Branching on symmetry in a 2-RDM bound: 7 electrons in 6 orbitals of the vinoxy radical

The vinoxy radical (C₂H₃O, SMILES [CH2]C=O, with its heavy atoms numbered from the left). It lies in the xy plane. Bond lengths in Å: C1–C2 1.41; C2–O 1.23. We keep 7 electrons in 6 localized ROHF/6-31G orbitals of the doublet, and freeze the other 16. Filled in the mean field: 1 = σ(C1–C2), 2 = πz(C2–O), 3 = p(O). Half filled: 4 = pz(C1) − pz(O). Empty: 5 = πz*(C1–C2–O), 6 = σ*(C1–C2).

H = Σ h_pq E_pq + ½ Σ (pq|rs)(E_pq E_rs − δ_qr E_ps), where E_pq = a_p†a_q + b_p†b_q, and a and b annihilate up and down electrons. Our bounds are for this finite model, defined by these rounded integrals, with h_pq = h_qp, (pq|rs) = (qp|rs) = (rs|pq) and all others zero. Repulsion integrals under 8 were replaced by their mean field. All energies are in millihartree.
h11 = −3398, h22 = −3152, h33 = −3215, h44 = −2423, h55 = −2690, h66 = −2266, h13 = −90, h16 = 156, h24 = 146, h25 = −120, h36 = −43, h45 = 282
(11|11) = 740, (11|22) = 375, (11|33) = 301, (11|44) = 467, (11|55) = 462, (11|66) = 660, (22|22) = 535, (22|33) = 549, (22|44) = 308, (22|55) = 485, (22|66) = 381, (33|33) = 757, (33|44) = 282, (33|55) = 451, (33|66) = 319, (44|44) = 479, (44|55) = 354, (44|66) = 455, (55|55) = 515, (55|66) = 469, (66|66) = 642
(12|12) = 19, (14|14) = 42, (15|15) = 23, (16|16) = 149, (23|23) = 24, (24|24) = 56, (25|25) = 134, (26|26) = 11, (35|35) = 12, (36|36) = 16, (45|45) = 73, (46|46) = 24, (56|56) = 30
(11|13) = −11, (11|24) = 66, (11|25) = −88, (11|36) = −38, (11|45) = 29, (22|13) = 12, (22|16) = −66, (22|24) = −76, (22|25) = 51, (22|36) = 27, (22|45) = −92, (33|13) = 14, (33|16) = −47, (33|24) = −118, (33|25) = 134, (33|36) = 67, (33|45) = −110, (44|13) = −12, (44|16) = 75, (44|24) = 45, (44|36) = −18, (44|45) = 73, (55|16) = −75, (55|24) = −21, (55|25) = −30, (55|45) = −55, (66|13) = −8, (66|16) = −11, (66|24) = 53, (66|25) = −80, (66|36) = −34, (66|45) = 30
(12|14) = 22, (12|15) = −15, (12|26) = −10, (12|56) = 22, (13|16) = −16, (13|45) = −9, (14|46) = 24, (14|56) = 25, (15|26) = 15, (15|46) = 10, (15|56) = −19, (16|24) = 19, (16|25) = 45, (16|45) = 63, (23|34) = −10, (23|35) = 15, (24|25) = −64, (24|36) = −23, (24|45) = 49, (25|36) = 32, (25|45) = −22, (26|56) = −12, (36|45) = −20

We want a narrow window on the energy E of the lowest doublet. Does symmetry help more than further positivity conditions? The variational 2-RDM (two-electron reduced density matrix) lower bound, or bootstrap, is a semidefinite program. Its unknowns are the one- and two-body moments (expectation values), and it minimizes ⟨H⟩ under conditions that the true state meets. The moments that it finds, the minimizer, need not be those of any state. They can be taken real, and averaged over spin rotations and the changes of orbitals' signs that leave H unchanged. For an open shell, averaging over rotations makes the program smaller but the bound weaker. We start with the sum rules ⟨N⟩ = 7, ⟨E_pq N⟩ = 7⟨E_pq⟩ and ⟨S²⟩ = ¾, and with ⟨O†O⟩ ≥ 0 for every O that removes two electrons (the P condition), adds two (Q) or moves one (G). Our plan from the start is to branch on a symmetry. In the first step we compare that with some cheap conditions, and then we set a target for the gap. At each later step we try further conditions, going on to larger ones, up to a limit, if none gains much. We shortlist them by their results, and from that list keep the cheapest that meets the target, or else the cheapest that gains at least half as much as the best.

For orbital 1, say, α1 = a1†a1, β1 = b1†b1, α1′ = 1 − α1, n1 = E11, m1 = 2 − n1, q1 = n1 − 1, S1 is its spin, and z1, s1 and d1 project on zero, single and double occupation. A configuration lists the number of electrons in each orbital. The upper bound comes from a trial state, here the lowest doublet eigenvector, at −13151.437. Its main configurations, with their weights rounded down, are 222100 90.8%, 212110 3.2%, 202120 2.0%, 212200 1.6%, 202210 0.72%, 022102 0.37%. Numbers are computed in floating point unless they are called proved. Proved bounds are rounded outwards. Unproved energies and gains can be off by 1 in their last digit, as we round them so that they add up. Working uses the printed numbers, an expectation value given without working uses the unrounded moments, and a 0 may be a small number rounded.

Step 1. P, Q and G give −13163.814, which leaves a gap of 12.377. We show a few of the moments, rounded, in units of 10⁻³. We mostly pick ones that differ a lot from the trial state's, or that a test below depends on.
moment | meaning | trial state | minimizer
d5 | πz*(C1–C2–O) doubly occupied | 22 | 35
d6 | σ*(C1–C2) doubly occupied | 4 | 8
m3 | holes in p(O) | 3 | 16
n5n6 | electrons in πz*(C1–C2–O) times electrons in σ*(C1–C2) | 8 | 27
S3·S6 | spin correlation of p(O) and σ*(C1–C2) | −2 | −5
E52² | a pair from πz(C2–O) to πz*(C1–C2–O) | −277 | −311
E61² | a pair from σ(C1–C2) to σ*(C1–C2) | −127 | −155
Against the trial state, the minimizer changes the terms of H that move no electrons by +12.48. Among the others, it saves most on moving a pair from πz(C2–O) to πz*(C1–C2–O) (−4.61), then a pair from σ(C1–C2) to σ*(C1–C2) (−4.17), then two electrons from σ(C1–C2) and orbital 4 to πz*(C1–C2–O) and σ*(C1–C2) (−3.72).

To find the numbered tests, we scan thousands of simple inequalities at the minimizer, and pick a few that it breaks, favouring short ones with a large estimated gain.

(1) The spin of σ*(C1–C2) can't pair fully with σ(C1–C2), p(O) and πz*(C1–C2–O) at once. They have spin j ≤ 3/2, and its product with a spin ½ is at least −(j + 1)/2. So S6·(S1 + S3 + S5) ≥ −(5/4) s6.
⟨(5/4) s6 + S1·S6 + S3·S6 + S5·S6⟩ = (5/4)(6) + (−4) + (−5) + (−4) = −5.5, which is impossible. The trial state gives 4.6. Mixing in 5.5/10.1 ≈ 54% of the trial state would repair it, so alone it can close at most that much of the gap.

Erdahl's T1 condition is ⟨O†O + OO†⟩ ≥ 0 for any sum O of products of three annihilators. The three-body terms cancel. T2 is like T1, but for products of a creator followed by two annihilators. Braces limit O to some orbitals. Three sets in braces give the orbitals for each of O's three factors. Doublet or quartet limits O to that spin.
A condition's cost is its number of Lagrange multipliers: one for an equation or inequality, and r(r + 1)/2 for each spin block with r rows, which makes 2034 for P, Q and G. Its least eigenvalue is that of its matrix at the current minimizer, in the moments' units, with a row for each distinct product of operators. Its gain is the rise in the bound when we add it and solve again.
To search for good orbitals for a type of condition, we estimate the gains of many choices, solve with up to three of the most promising, and list the best. Other candidates may just take the orbitals of a numbered test. In all we solve with 10 conditions, and list 4.
condition | cost | least eigenvalue | gain
(1) alone | 1 | – | 0.379
T1 on {1,6}{1,6}{2,4,5} | 84 | −3.7 | 1.595
doublet T2 on {1,6}†{2,4}{4,5} | 105 | −5.8 | 1.570
T1 on {1,4,5,6} | 220 | −3.7 | 1.510

Now consider symmetry. Every term of H changes the number of electrons in {1,3,6} by an even amount, so an eigenstate can be taken to have a definite parity there, which is that of the number of singly occupied orbitals.
{1,3,6} is even in the trial state, which requires four inequalities. The minimizer does worst on s1 − s3 + s6 ≥ 0, with ⟨s1 − s3 + s6⟩ = 6 − 16 + 6 = −4, which shows that it mixes in the other parity.

We can ask that a few orbitals have a positive reduced density matrix, with only the electron numbers and spins that the other orbitals can complete. Its higher moments are new unknowns, shared with any other condition on those orbitals.
We can add the density matrix of such a set with both parities, or branch: solve once with only its even states and once with only its odd ones, and take the lower of the two bounds.
orbitals | both parities | even | odd | gain
{1,3,6} | −13163.029 | −13161.195 | −13084.594 | 2.619
As planned, we branch on {1,3,6}, which gains more than the best of the conditions above, though we put a low cap on their cost. The density matrix with both parities already gives 0.785 of that gain. Adding all of T1 instead would gain 7.689 at a cost of 2695. The odd branch is already above the trial state, so only the even one needs more work, and its gap is 9.758. We set a target of 1.5. From now on, a density matrix keeps only the states that can occur in that branch.

Step 2. The unit is now 10⁻⁴.
moment | meaning | trial state | minimizer
d5 | πz*(C1–C2–O) doubly occupied | 217 | 340
z1 | σ(C1–C2) empty | 43 | 77
m1n6 | holes in σ(C1–C2) times electrons in σ*(C1–C2) | 226 | 347
S2·S4 | spin correlation of πz(C2–O) and orbital 4 | −106 | −37
E52² | a pair from πz(C2–O) to πz*(C1–C2–O) | −2765 | −3164

The negative eigenvalues of the whole T1 matrix, over spin orbitals, add up to −1393 in those units, with most weight on products of the orbitals 245 (16%), 125 (10%), 146 (8%) and 156 (6%). Those of T2 add up to −6574, led by 4†25 (6%), 5†25 (6%), 5†45 (6%) and 2†24 (5%).

(2) W = S1·S6 − 2 S1·S5 vanishes unless σ(C1–C2) has an unpaired electron. If only orbital 6 has one too, W ≥ −¾, and if only 5 has, W ≥ −½. If both have, W is −¼ in the quartet and ¼ ± ½√7 in the doublets. So, rounding down, W ≥ −(9/8) s1.
⟨(9/8) s1 + S1·S6 − 2 S1·S5⟩ = (9/8)(56) + (−37) − 2(30) = −34, which is impossible. The trial state gives 27.

(3) This tests the amplitude for moving an electron from σ(C1–C2) to σ*(C1–C2) with the T1 operators u = a1b4a6, v = a1b1a4 and w = a4a6b6, writing (u,v) for ⟨u†v + vu†⟩.
(u,u) = ⟨α1β4α6 + α1′β4′α6′⟩ = ⟨¼ m1 + ¼ n6 − ¼ m1q4 − ¼ m1n6 + ¼ q4n6 − ⅓ S1·S4 + ⅓ S1·S6 − ⅓ S4·S6⟩ = ¼(210) + ¼(223) − ¼(14) − ¼(347) + ¼(−7) − ⅓(−4) + ⅓(−37) − ⅓(21) = −1.75, which is already impossible
(v,v) = ⟨α1β1α4 + α1′β1′α4′⟩ = ⟨½ − ½ m1 + ½ q4 + z1 − ½ m1q4⟩ = 5000 − ½(210) + ½(212) + 77 − ½(14) = 5071
(w,w) = ⟨α4α6β6 + α4′α6′β6′⟩ = ⟨½ − ½ q4 − ½ n6 + d6 + ½ q4n6⟩ = 5000 − ½(212) − ½(223) + 73 + ½(−7) = 4852
(u,v) = ⟨a6†b4†b1a4⟩ = ⟨⅙ E61 + ⅙ E61q4 + ⅓ E41E64⟩ = ⅙(−12) + ⅙(−110) + ⅓(−628) ≈ −230
(u,w) = ⟨−a4†b6†b4a1⟩ = ⟨−⅙ E61 − ⅙ E61q4 − ⅓ E41E64⟩ = −⅙(−12) − ⅙(−110) − ⅓(−628) ≈ 230
(v,w) = ⟨a6†b6†b1a1⟩ = ⟨½ E61²⟩ = ½(−1466) = −733
For O = 20u + v − w, (O,O) = 400(−1.75) + 5071 + 4852 + 40(−230) − 40(230) − 2(−733) = −7711, which is impossible. The trial state gives 6185. So alone it can close at most 7711/13896 ≈ 55% of the gap.

We solve with 13 conditions, and list 8.
condition | cost | least eigenvalue | gain
(3) alone | 1 | – | 0.481
(3) with any coefficients | 6 | −20 | 0.605
doublet T1 on {2,4,5} | 36 | −86 | 1.142
T2 on {1,5} | 39 | −13 | 0.058
quartet T2 on {2,4,5} | 45 | −82 | 0.858
T1 on {1,6}{1,6}{2,4,5} | 84 | −45 | 1.810
(2) for every choice of orbitals | 120 | – | 0.162
quartet T2 on {1,2,4,5}†{1,5,6}{2,5,6} | 300 | −34 | 1.794
We keep doublet T1 on {2,4,5}, and the gap falls to 8.616.

Step 3.
moment | meaning | trial state | minimizer
m1n5 | holes in σ(C1–C2) times electrons in πz*(C1–C2–O) | 64 | 240
m1n6 | holes in σ(C1–C2) times electrons in σ*(C1–C2) | 226 | 364
m2n6 | holes in πz(C2–O) times electrons in σ*(C1–C2) | 61 | 191
n5n6 | electrons in πz*(C1–C2–O) times electrons in σ*(C1–C2) | 75 | 257
E61E54 | electrons from σ(C1–C2) to σ*(C1–C2) and from orbital 4 to πz*(C1–C2–O) | −741 | −996

The negative eigenvalues of T1 add up to −1132, led by 146 (11%), 126 (8%), 245 (8%) and 125 (8%). Those of T2 add up to −5366, led by 5†26 (4%), 5†16 (4%), 4†25 (4%) and 2†15 (3%).

(4) This tests the amplitude for moving an electron from πz(C2–O) to orbital 4 with the T1 operators u = a1b2a6, v = b1a4a6, w = a2b2a5 and x = a1a3b5.
(u,u) = ⟨α1β2α6 + α1′β2′α6′⟩ = ⟨½ n6 + ¼ m1m2 − ¼ m1n6 − ¼ m2n6 − ⅓ S1·S2 + ⅓ S1·S6 − ⅓ S2·S6⟩ = −2, which is already impossible
(v,v) = ⟨β1α4α6 + β1′α4′α6′⟩ = ⟨¼ m1 + ¼ n6 − ¼ m1q4 − ¼ m1n6 + ¼ q4n6 − ⅓ S1·S4 − ⅓ S1·S6 + ⅓ S4·S6⟩ = 40
(w,w) = ⟨α2β2α5 + α2′β2′α5′⟩ = ⟨½ n5 + z2 − ½ m2n5⟩ = 65
(x,x) = ⟨α1α3β5 + α1′α3′β5′⟩ = ⟨½ n5 + ¼ m1m3 − ¼ m1n5 − ¼ m3n5 + ⅓ S1·S3 − ⅓ S1·S5 − ⅓ S3·S5⟩ = 391
(u,v) = ⟨−a4†b1†b2a1⟩ = ⟨⅙ E42m1 − ⅓ E41E12⟩ = −27
(u,w) = ⟨a1†a6†a5a2⟩ = ⟨⅙ E12E65 − ⅙ E62E15⟩ = −20
(u,x) = ⟨−a6†b2†b5a3⟩ = ⟨−⅙ E23E65 − ⅓ E63E25⟩ = −48
(v,w) = 0
(v,x) = 0
(w,x) = 0
For O = 8u + 3v + 2w + x, (O,O) = 64(−2) + 9(40) + 4(65) + 391 + 48(−27) + 32(−20) + 16(−48) + 12(0) + 6(0) + 4(0) = −1821, which is impossible. The trial state gives 999.

A triangle inequality says that the probabilities of an occupation pattern on three spin orbitals and of its opposite have a nonnegative sum. A density matrix has a row for each allowed state. Higher moments are chosen to make the least eigenvalue as large as possible, even where kept conditions share them.
We solve with 16 conditions, and list 9.
condition | cost | least eigenvalue | gain
(4) with any coefficients | 10 | −24 | 0.420
T2 on {1,5} | 39 | −12 | 0.065
T1 on {1,6}{1,6}{2,4,5} | 84 | −43 | 2.094
density matrices of {1,4,6}, {1,5,6} and {2,4,5} | 247 | −9.8 | 3.115
quartet T2 on {1,2,4,5} | 300 | −39 | 0.739
T1 on {1,2}{5,6}{2,3,4} | 308 | −43 | 1.011
quartet T2 on {1,2,4,5,6}†{1,6}{2,5,6} | 325 | −35 | 1.572
doublet T1 on {1,6}{2,4,5}{2,4,5,6} | 378 | −57 | 2.835
all triangle inequalities | 440 | −7.4 | 0.031
We keep T1 on {1,6}{1,6}{2,4,5}, and the gap falls to 6.522.

Step 4.
moment | meaning | trial state | minimizer
m3 | holes in p(O) | 25 | 87
m1n6 | holes in σ(C1–C2) times electrons in σ*(C1–C2) | 226 | 288
n5n6 | electrons in πz*(C1–C2–O) times electrons in σ*(C1–C2) | 75 | 214
E64² | a pair from orbital 4 to σ*(C1–C2) | −15 | −107
E61E54 | electrons from σ(C1–C2) to σ*(C1–C2) and from orbital 4 to πz*(C1–C2–O) | −741 | −947
Against the trial state, the minimizer changes the terms of H that move no electrons by +9.29. Among the others, it saves most on moving two electrons from σ(C1–C2) and orbital 4 to πz*(C1–C2–O) and σ*(C1–C2) (−2.97), then an electron from σ(C1–C2) to σ*(C1–C2) (−1.75), then two electrons from σ(C1–C2) and πz(C2–O) to πz*(C1–C2–O) and σ*(C1–C2) (−1.61).

The negative eigenvalues of T1 add up to −794, led by 245 (9%), 146 (7%), 156 (7%) and 126 (7%). Those of T2 add up to −3878, led by 4†25 (4%), 5†26 (4%), 5†16 (4%) and 2†16 (4%).

(5) This tests the amplitude for moving a pair from orbital 4 to σ*(C1–C2) with the T1 operators u = a1a6b6, v = a1a4b4 and w = a1a5b5.
(u,u) = ⟨α1α6β6 + α1′α6′β6′⟩ = ⟨½ m1 + d6 − ½ m1n6⟩ = ½(183) + 58 − ½(288) = 5.5
(v,v) = ⟨α1α4β4 + α1′α4′β4′⟩ = ⟨½ + ½ q4 − ½ s4 − ½ m1q4⟩ = 5000 + ½(233) − ½(9687) − ½(37) = 254.5
(w,w) = ⟨α1α5β5 + α1′α5′β5′⟩ = ⟨½ m1 + d5 − ½ m1n5⟩ = ½(183) + 246 − ½(182) = 246.5
(u,v) = ⟨a6†b6†b4a4⟩ = ⟨½ E64²⟩ = ½(−107) = −53.5
(u,w) = ⟨a6†b6†b5a5⟩ = ⟨½ E65²⟩ = ½(102) = 51
(v,w) = ⟨a5†b5†b4a4⟩ = ⟨½ E54²⟩ = ½(−14) = −7
For O = 7u + v − w, (O,O) = 49(5.5) + 254.5 + 246.5 + 14(−53.5) − 14(51) − 2(−7) = −678.5, which is impossible. The trial state gives 328. So alone it can close at most 678.5/1006.5 ≈ 67% of the gap.

T2′ extends T2 by letting each of its two squares add its own single annihilators, on any of the same orbitals, to O.
We solve with 22 conditions, and list 11.
condition | cost | least eigenvalue | gain
(5) alone | 1 | – | 0.128
(5) with any coefficients | 6 | −15 | 0.128
T2 on {1,2} | 39 | 19 | 0.000
quartet T2 on {1,5,6} | 45 | −4.6 | 0.016
density matrices of {1,4,6}, {1,5,6} and {2,4,5} | 247 | −5.4 | 1.480
quartet T2 on {1,2,4,5}†{1,5,6}{2,5,6} | 300 | −18 | 0.413
doublet T1 on {1,3,6}{2,4,5}{2,4,5} | 378 | −41 | 1.745
doublet T1 on {1,4,5}{1,2,4,5}{2,4,5,6} | 630 | −34 | 1.482
T1 on {2,4,6}{1,2,5,6}{1,4,5,6} | 796 | −33 | 1.653
T2′ on {1,2,4,5}†{1}{1,2,4,6} | 819 | −18 | 0.341
T1 on {1,2,4,5,6} | 875 | −37 | 1.901
We keep the density matrices of {1,4,6}, {1,5,6} and {2,4,5}, and the gap falls to 5.042.

Step 5.
moment | meaning | trial state | minimizer
m1n6 | holes in σ(C1–C2) times electrons in σ*(C1–C2) | 226 | 283
m2n6 | holes in πz(C2–O) times electrons in σ*(C1–C2) | 61 | 174
n5n6 | electrons in πz*(C1–C2–O) times electrons in σ*(C1–C2) | 75 | 196
E12E65 | electrons from πz(C2–O) to σ(C1–C2) and from πz*(C1–C2–O) to σ*(C1–C2) | −16 | −61
E61E54 | electrons from σ(C1–C2) to σ*(C1–C2) and from orbital 4 to πz*(C1–C2–O) | −741 | −939

The negative eigenvalues of T1 add up to −553, led by 126 (8%), 146 (7%), 245 (6%) and 156 (6%). Those of T2 add up to −2730, led by 5†26 (4%), 5†16 (4%), 4†25 (4%) and 2†15 (3%).

(6) This tests the amplitude for moving two electrons from πz(C2–O) and πz*(C1–C2–O) to σ(C1–C2) and σ*(C1–C2) with the T1 operators u = a1a6b6, v = a4b4a6, w = a2b5a6 and x = b2a5a6.
(u,u) = ⟨α1α6β6 + α1′α6′β6′⟩ = ⟨½ m1 + d6 − ½ m1n6⟩ = 5
(v,v) = ⟨α4β4α6 + α4′β4′α6′⟩ = ⟨½ − ½ q4 − ½ s4 + ½ q4n6⟩ = 45
(w,w) = ⟨α2β5α6 + α2′β5′α6′⟩ = ⟨½ m2 − ¼ m2n5 − ¼ m2n6 + ¼ n5n6 − ⅓ S2·S5 + ⅓ S2·S6 − ⅓ S5·S6⟩ = 222
(x,x) = ⟨β2α5α6 + β2′α5′α6′⟩ = ⟨½ m2 − ¼ m2n5 − ¼ m2n6 + ¼ n5n6 − ⅓ S2·S5 − ⅓ S2·S6 + ⅓ S5·S6⟩ = 194
(u,v) = ⟨−a1†b6†b4a4⟩ = ⟨−½ E14E64⟩ = 9
(u,w) = ⟨−a1†b6†b5a2⟩ = ⟨−⅓ E12E65 − ⅙ E62E15⟩ = 22
(u,x) = ⟨a1†b6†b2a5⟩ = ⟨⅙ E12E65 + ⅓ E62E15⟩ = −13
(v,w) = ⟨a2†b5†b4a4⟩ = ⟨½ E24E54⟩ = −39
(v,x) = ⟨−a5†b2†b4a4⟩ = ⟨−½ E24E54⟩ = 39
(w,x) = ⟨−a2†b5†b2a5⟩ = ⟨⅔ S2·S5⟩ = 36
For O = 5u − 2v − w + x, (O,O) = 25(5) + 4(45) + 222 + 194 − 20(9) − 10(22) + 10(−13) + 4(−39) − 4(39) − 2(36) = −193, which is impossible. The trial state gives 223. So alone it can close at most 193/416 ≈ 46% of the gap.

We solve with 22 conditions, and list 12.
condition | cost | least eigenvalue | gain
(6) alone | 1 | – | 0.053
(6) with any coefficients | 10 | −6.7 | 0.063
quartet T2 on {1,2,5,6} | 300 | −8.1 | 0.255
density matrices of {1,2,3}, {1,2,4}, {1,2,5} and {1,2,6} | 400 | −1.2 | 0.205
T2 on {1,2,3} | 423 | 13 | 0.000
all triangle inequalities | 440 | 0.40 | 0.000
doublet T1 on {1,4,5,6}{2,4,5,6}{2,4,5,6} | 666 | −32 | 1.460
quartet T2 on {1,2,4,6}†{1,4,5,6}{2,4,5,6} | 820 | −18 | 0.637
T1 on {1,2,4,5,6} | 875 | −38 | 1.612
quartet T2 on {1,2,3,4,5,6}†{1,4,5,6}{2,4,5,6} | 1830 | −24 | 1.047
T2 on {1,2,5,6} | 2380 | −13 | 0.312
all of T1 | 2695 | −44 | 2.590
We keep doublet T1 on {1,4,5,6}{2,4,5,6}{2,4,5,6}, and the gap falls to 3.582.

Step 6.
moment | meaning | trial state | minimizer
m3 | holes in p(O) | 25 | 64
m1q4 | holes in σ(C1–C2) times excess electrons in orbital 4 | −17 | 34
m3n5 | holes in p(O) times electrons in πz*(C1–C2–O) | 20 | 79
E51E62 | electrons from σ(C1–C2) to πz*(C1–C2–O) and from πz(C2–O) to σ*(C1–C2) | −127 | −397
E61E54 | electrons from σ(C1–C2) to σ*(C1–C2) and from orbital 4 to πz*(C1–C2–O) | −741 | −839

The negative eigenvalues of T1 add up to −190, led by 356 (16%), 126 (12%), 146 (9%) and 156 (7%). Those of T2 add up to −1264, led by 4†25 (5%), 1†36 (4%), 1†16 (3%) and 1†15 (3%).

We solve with 14 conditions, and list 9.
condition | cost | least eigenvalue | gain
all triangle inequalities | 440 | 1.8 | 0.000
quartet T2 on {1,2,3,4,5,6}†{1,5,6}{3,5,6} | 666 | −6.7 | 0.180
density matrix of {1,2,5,6} | 677 | −0.39 | 0.537
density matrices of {1,2,5,6} and {1,3,4,6} | 907 | −0.64 | 0.795
quartet T2 on {1,2,4,5,6} | 1275 | −8.0 | 0.226
doublet T1 | 2485 | −20 | 1.077
all of T1 | 2695 | −20 | 1.130
quartet T2 on {1,3,4,5,6}†{1,3,4,5,6}{2,3,4,5,6} | 2850 | −9.0 | 0.325
T2′ on {1,2,4,5,6}†{1,2,4,5}{1,2,4,5} | 4560 | −14 | 0.625
We keep the density matrices of {1,2,5,6} and {1,3,4,6}, and the gap falls to 2.787.

We stop here, at our limit of six steps.

The bound falls short of the target. Without branching, the same additions and the density matrix of {1,3,6} with both parities would leave 4.436. For comparison, the even branch would leave 2.941 with all of T1 at a cost of 2695, or 0.313 with all of T2′ at a cost of 30201.

For the member of the multiplet with Sz = S, which S₊ annihilates, instead of the average over rotations, P, Q and G alone would cost 5772 and leave an energy gap of 4.406.

For the conditions that we kept, the Lagrange multipliers write H as a constant plus terms with nonnegative expectation values (a sum-of-squares certificate, too long to print). Rounding them and the trial state, checking in exact arithmetic and rounding the result outwards proves that the odd branch is at least −13084.594, and that −13154.224 ≤ E ≤ −13151.436.
Evaluating the certificate in the trial state shows where the remaining gap is, rounded so as to add up: 0.091 in P, 0.394 in Q, 1.068 in G, 0.003 in the density matrix of {1,3,6}, 0.055 in T1 on {1,6}{1,6}{2,4,5}, 0.157 in the density matrices of {1,4,6}, {1,5,6} and {2,4,5}, 0.638 in doublet T1 on {1,4,5,6}{2,4,5,6}{2,4,5,6} and 0.381 in the density matrices of {1,2,5,6} and {1,3,4,6}. The other condition has under 0.001.